Ground-state bootstrap of a soft mode with two components

On the whole of ℝ², with ħ = 1, H = ½(p_x² + p_y²) + V and
  V = (x² + y²) + 0.25(x² + y²)² + 0.5(x² + y²)³ − 0.5(x + y).
Bound the ground energy E₀ on both sides.

Bounds, including derived ones, are rounded outwards (lower ones down, upper ones up). Widths and growth factors come from the printed numbers, and keep two significant digits.

Expanded, V = 0.5x⁶ + 1.5x⁴y² + 1.5x²y⁴ + 0.5y⁶ + 0.25x⁴ + 0.5x²y² + 0.25y⁴ + x² + y² − 0.5x − 0.5y. The ground state is invariant under (x, y) → (y, x). The partial derivatives of V are
  V_x = 3x⁵ + 6x³y² + 3xy⁴ + x³ + xy² + 2x − 0.5
  V_y = 3x⁴y + 6x²y³ + 3y⁵ + x²y + y³ + 2y − 0.5
Stationarity, ⟨[H, O]⟩ = 0, gives
  O = xp_x: ⟨p_x²⟩ = 3⟨x⁶⟩ + 6⟨x⁴y²⟩ + 3⟨x²y⁴⟩ + ⟨x⁴⟩ + ⟨x²y²⟩ + 2⟨x²⟩ − 0.5⟨x⟩
  O = p_x: 3⟨x⁵⟩ + 6⟨x³y²⟩ + 3⟨xy⁴⟩ + ⟨x³⟩ + ⟨xy²⟩ + 2⟨x⟩ − 0.5 = 0
So E₀ = ⟨ε⟩, with ε = 2x⁶ + 6x⁴y² + 6x²y⁴ + 2y⁶ + 0.75x⁴ + 1.5x²y² + 0.75y⁴ + 2x² + 2y² − 0.75x − 0.75y.

Every state has ⟨O†O⟩ ≥ 0, and the ground state also has ⟨O†[H, O]⟩ ≥ 0, as O cannot lower its energy. For O = ∂_x + W, with a polynomial W, these are ⟨P⟩ ≥ 0 and ⟨N⟩ ≥ 0, where
  P = xV_x + W² − W_x, N = ½V_xx − 2WV_x + 0.5|∇W|², and likewise in the other variables.

From below:
  O = ∂_x − 0.23 + 1.8x − 0.01y + 0.05x² + 0.03xy + 0.01y² + 0.5x³ − 0.01x²y + 0.5xy² + 0.02y³: P₁ = 3.25x⁶ − 0.01x⁵y + 6.5001x⁴y² + 0.01x³y³ + 3.2496x²y⁴ + 0.02xy⁵ + 0.0004y⁶ + 0.05x⁵ + 0.029x⁴y + 0.0594x³y² + 0.0318x²y³ + 0.0112xy⁴ + 0.0004y⁵ + 2.8025x⁴ − 0.043x³y + 2.8021x²y² + 0.0626xy³ − 0.0003y⁴ − 0.05x³ + 0.1116x²y − 0.1946xy² − 0.0094y³ + 3.717x² − 0.0298xy − 0.5045y² − 1.428x − 0.0254y − 1.7471
  O = ∂_y − 0.23 − 0.01x + 1.8y + 0.01x² + 0.03xy + 0.05y² + 0.02x³ + 0.5x²y − 0.01xy² + 0.5y³: P₂ = 0.0004x⁶ + 0.02x⁵y + 3.2496x⁴y² + 0.01x³y³ + 6.5001x²y⁴ − 0.01xy⁵ + 3.25y⁶ + 0.0004x⁵ + 0.0112x⁴y + 0.0318x³y² + 0.0594x²y³ + 0.029xy⁴ + 0.05y⁵ − 0.0003x⁴ + 0.0626x³y + 2.8021x²y² − 0.043xy³ + 2.8025y⁴ − 0.0094x³ − 0.1946x²y + 0.1116xy² − 0.05y³ − 0.5045x² − 0.0298xy + 3.717y² − 0.0254x − 1.428y − 1.7471
  ε − 0.51P₁ − 0.51P₂ = 0.342296x⁶ − 0.0051x⁵y + 1.027653x⁴y² − 0.0102x³y³ + 1.027653x²y⁴ − 0.0051xy⁵ + 0.342296y⁶ − 0.025704x⁵ − 0.020502x⁴y − 0.046512x³y² − 0.046512x²y³ − 0.020502xy⁴ − 0.025704y⁵ − 0.679122x⁴ − 0.009996x³y − 1.358142x²y² − 0.009996xy³ − 0.679122y⁴ + 0.030294x³ + 0.04233x²y + 0.04233xy² + 0.030294y³ + 0.361625x² + 0.030396xy + 0.361625y² − 0.008766x − 0.008766y + 1.782042
This is 1.78 plus a sum of squares, whose exact Gram matrix has size 9.
Hence E₀ ≥ 1.78.

From above:
  O = ∂_x + 2.8x: N₃ = −16.8x⁶ − 33.6x⁴y² − 16.8x²y⁴ + 1.9x⁴ + 3.4x²y² + 1.5y⁴ − 9.7x² + 0.5y² + 2.8x + 4.92
  O = ∂_y + 2.8y: N₄ = −16.8x⁴y² − 33.6x²y⁴ − 16.8y⁶ + 1.5x⁴ + 3.4x²y² + 1.9y⁴ + 0.5x² − 9.7y² + 2.8y + 4.92
  −ε − 0.21N₃ − 0.21N₄ − 0.04V_x − 0.04V_y = 1.528x⁶ + 4.584x⁴y² + 4.584x²y⁴ + 1.528y⁶ − 0.12x⁵ − 0.12x⁴y − 0.24x³y² − 0.24x²y³ − 0.12xy⁴ − 0.12y⁵ − 1.464x⁴ − 2.928x²y² − 1.464y⁴ − 0.04x³ − 0.04x²y − 0.04xy² − 0.04y³ − 0.068x² − 0.068y² + 0.082x + 0.082y − 2.0264
This is −2.3 plus a sum of squares, whose exact Gram matrix has size 9.
Hence E₀ ≤ 2.3.

Give weight 1 to x and y and weight 3 to each momentum. Both conditions, for all O up to a total weight, and stationarity, for products of two such O, form a semidefinite program in the moments. Its least and greatest ⟨H⟩ bound E₀, and its duals are checked exactly. The width between the bounds is relative to the zero-point energy, E₀ − min V ≈ 1.96.

constraints | free moments | lower | upper | width | seconds
⟨V⟩ with position moments only | 15 | −0.1209 | none | — | 0.02
weight 3, without ⟨O†[H, O]⟩ ≥ 0 | 14 | 1.795 | none | — | 0.03
weight 3 (12 operators) | 19 | 1.795 | 2.09 | 0.15 | 0.06
weight 4 (21 operators) | 34 | 1.827 | 1.8471 | 0.010 | 0.1
weight 5 (33 operators) | 52 | 1.84102 | 1.84151 | 2.5×10⁻⁴ | 0.3
weight 6 (51 operators) | 70 | 1.8412232 | 1.8412332 | 5.1×10⁻⁶ | 1
weight 7 (75 operators) | 97 | 1.84122802 | 1.84122803 | 5.1×10⁻⁹ | 3

Trial states give E₀ ≤ 1.8497 (Hartree product) and E₀ ≤ 1.84122803 (44 oscillator states a variable). The bootstrap's upper bound passes the first at weight 4.

With constraints left out at weight 5, each bound's distance from the opposite end of the best interval, [1.84122802, 1.84122803], grows by the factor in brackets:

restriction | lower | upper
momenta appear in no product | 1.8368 (×21) | 2.08 (×850)
no O above weight 3 mixes variables | 1.828 (×64) | 1.905 (×230)
⟨O†O⟩ only without momenta | 1.44 (×1900) | 1.872 (×110)
⟨O†[H, O]⟩ ≥ 0 only to weight 4, stationarity kept | 1.84067 (×2.7) | 1.8454 (×15)
⟨O†O⟩ only to weight 4 | 1.8322 (×43) | 1.8462 (×18)

The same constraints bound other means. The further columns are uncertified.

mean of | certified at weight 5 | a loose optimum at weight 3, without ⟨O†[H, O]⟩ ≥ 0 | Hartree product state
x | [0.09284, 0.09310] | 0.096 | 0.091
x² | [0.22236, 0.22265] | 0.23 | 0.22
xy | [0.00740, 0.00751] | 0.0075 | 0.0082
x⁴ | [0.13576, 0.13596] | 0.15 | 0.13
p_x² | [1.19367, 1.19410] | 1.16 | 1.20

O = x − y − 0.02x² + 0.02y² − 0.09x³ + 0.09x²y − 0.09xy² + 0.09y³ has zero mean, ⟨O[H, O]⟩ ≤ 0.8507 and ⟨O²⟩ ≥ 0.3681, so E₁ − E₀ ≤ 2.312 (diagonalization gives 2.309). The variance of x is at least 0.213, so the dipole sum rule makes its polarizability at least 4 × 0.213² ≥ 0.181. The harmonic approximation min V + ½Σω, with min V ≈ −0.121 and ω ≈ 1.46, 1.58, gives 1.399, which is provably too low.